Lower bounds from spin-reflection positivity for a 12-site piece of the square lattice in the attractive Hubbard model

The sites, with one orbital each, lie on a square grid:

 1   2   3
 4   5   6
 7   8   9  10
        11  12

The 16 nearest-neighbour bonds are 1–2–3, 4–5–6, 7–8–9–10, 11–12, 1–4, 2–5, 3–6, 4–7, 5–8, 6–9, 9–11 and 10–12. The Hamiltonian is H = −Σ tᵢⱼhᵢⱼ + U Σ nᵢ↑nᵢ↓, where hᵢⱼ = Σσ (c†ᵢσ cⱼσ + h.c.) hops along a bond. The hopping tᵢⱼ is 1.5 on 10–12 and 11–12, and 1 on the other bonds, with U = −6.

E(N) is the lowest energy of this finite lattice model with N electrons. We certify E(6) and its even neighbours.

Bounds are rounded outwards (lower ones down, upper ones up), unless marked ≈. Differences and percentages come from the printed numbers, and errors marked < are rounded up.

Every multiplet of 6 electrons has a state with three of each spin. Its amplitudes form a 220×220 matrix W, indexed by the up and down occupations a and b. H acts as L(W) = TW + WT + D∘W, where T is the one-body operator for three spinless fermions, ∘ multiplies entries and D(a, b) = −6a·b. So D is minus a Gram matrix.

Replacing a Hermitian W by |W| can't raise that term and changes no other, so some lowest state has W₀ ⪰ 0 (Lieb). If W ≻ 0 and L(W) ⪰ eW, then E(6) tr(W₀W) = tr(W₀L(W)) ≥ e tr(W₀W). This matrix form of Barta's bound needs only 220×220 factorizations for 48,400 amplitudes. The one-electron levels are ±2.989, ±2.449, ±1.414, ±1.252 and 0 (four times). W = 1 has L(W) = 2T − 18, so the lowest three give e ≈ 2×(−6.852) − 18 = −31.704. The best determinant found gives −21.96918 and a converged Lanczos vector −23.31990. Errors below are measured from the latter, as shares of the correlation energy between the two, 1.35072.

The matrix exp(−βT) is a number-projected BCS state, and multiplying its entries by exp(−gD), a Gutzwiller factor, keeps it positive. With tr W² = 1 and δ = 10⁻⁷ added to the diagonal, the largest e and the Rayleigh quotient bracket E(6) (a dash is below −100):

β | g = 0 | g = 0.05 | g = 0.1 | g = 0.2 | g = 0.3
0.15 | [−27.0, −21.3] | [−28.0, −20.7] | [−28.8, −20.1] | [−30.0, −19.2] | [−30.7, −18.7]
0.3 | [−28.2, −22.57] | [−25.4, −22.2] | [−26.6, −21.6] | [−28.4, −20.3] | [−29.7, −19.3]
0.4 | [−46, −22.60] | [−24.4, −22.69] | [−25.5, −22.2] | [−27.6, −20.8] | [−29.2, −19.7]
0.7 | [–, −21.5] | [−39, −22.73] | [−24.27, −23.03] | [−25.8, −22.0] | [−27.8, −20.5]
1.5 | [–, −19.6] | [−56, −21.4] | [−34, −22.62] | [−26.6, −22.74] | [−26.9, −21.3]
3 | [–, −18.8] | [−67, −20.7] | [−43, −22.1] | [−34, −22.68] | [−32.1, −21.5]

The best lower bound here, at β = 0.7 and g = 0.1, errs by 70%, and the best upper bound, at the same point, by 21%. Lanczos vectors grown from W = 1 needn't be positive, so δ is tuned for their lower bounds.

steps | least eigenvalue of W | δ | E(6) ≥ | error | E(6) ≤ | error
4 | −0.01 | 0.03 | −25.12 | 133% | −22.691 | 47%
8 | −0.007 | 0.03 | −25.63 | 171% | −23.228 | 6.8%
12 | −0.006 | 0.03 | −27.35 | 298% | −23.3115 | 0.62%
16 | −2×10⁻⁴ | 0.003 | −25.31 | 147% | −23.31926 | 0.047%
24 | 3×10⁻⁵ | 10⁻⁴ | −23.56 | 18% | −23.31987 | 0.0022%
32 | 8×10⁻⁵ | 3×10⁻⁵ | −23.404 | 6.2% | −23.31990 | <0.0008%

After 98 Lanczos steps, W's eigenvalues begin 0.477, 0.457, 0.240, 0.227 and 0.205. With δ = 10⁻⁹ it proves −23.31992 ≤ E(6) ≤ −23.31990, in 0.2 s. Other sectors go the same way.

N | size of W | free electrons | E(N) ≥ | E(N) ≤ | E(N) − E(N − 2)
2 | 12 | −5.978 | −8.2456 | −8.2455 | –
4 | 66 | −10.876 | −16.1906 | −16.1905 | [−7.9451, −7.9449]
6 | 220 | −13.704 | −23.3200 | −23.3199 | [−7.1295, −7.1293]
8 | 495 | −16.208 | −30.1680 | −30.1679 | [−6.8481, −6.8479]
10 | 792 | −16.208 | −36.5798 | −36.5797 | [−6.4119, −6.4117]

So at N = 6 the next pair costs 0.2812 to 0.2816 more than the last, against 0.324 for free electrons.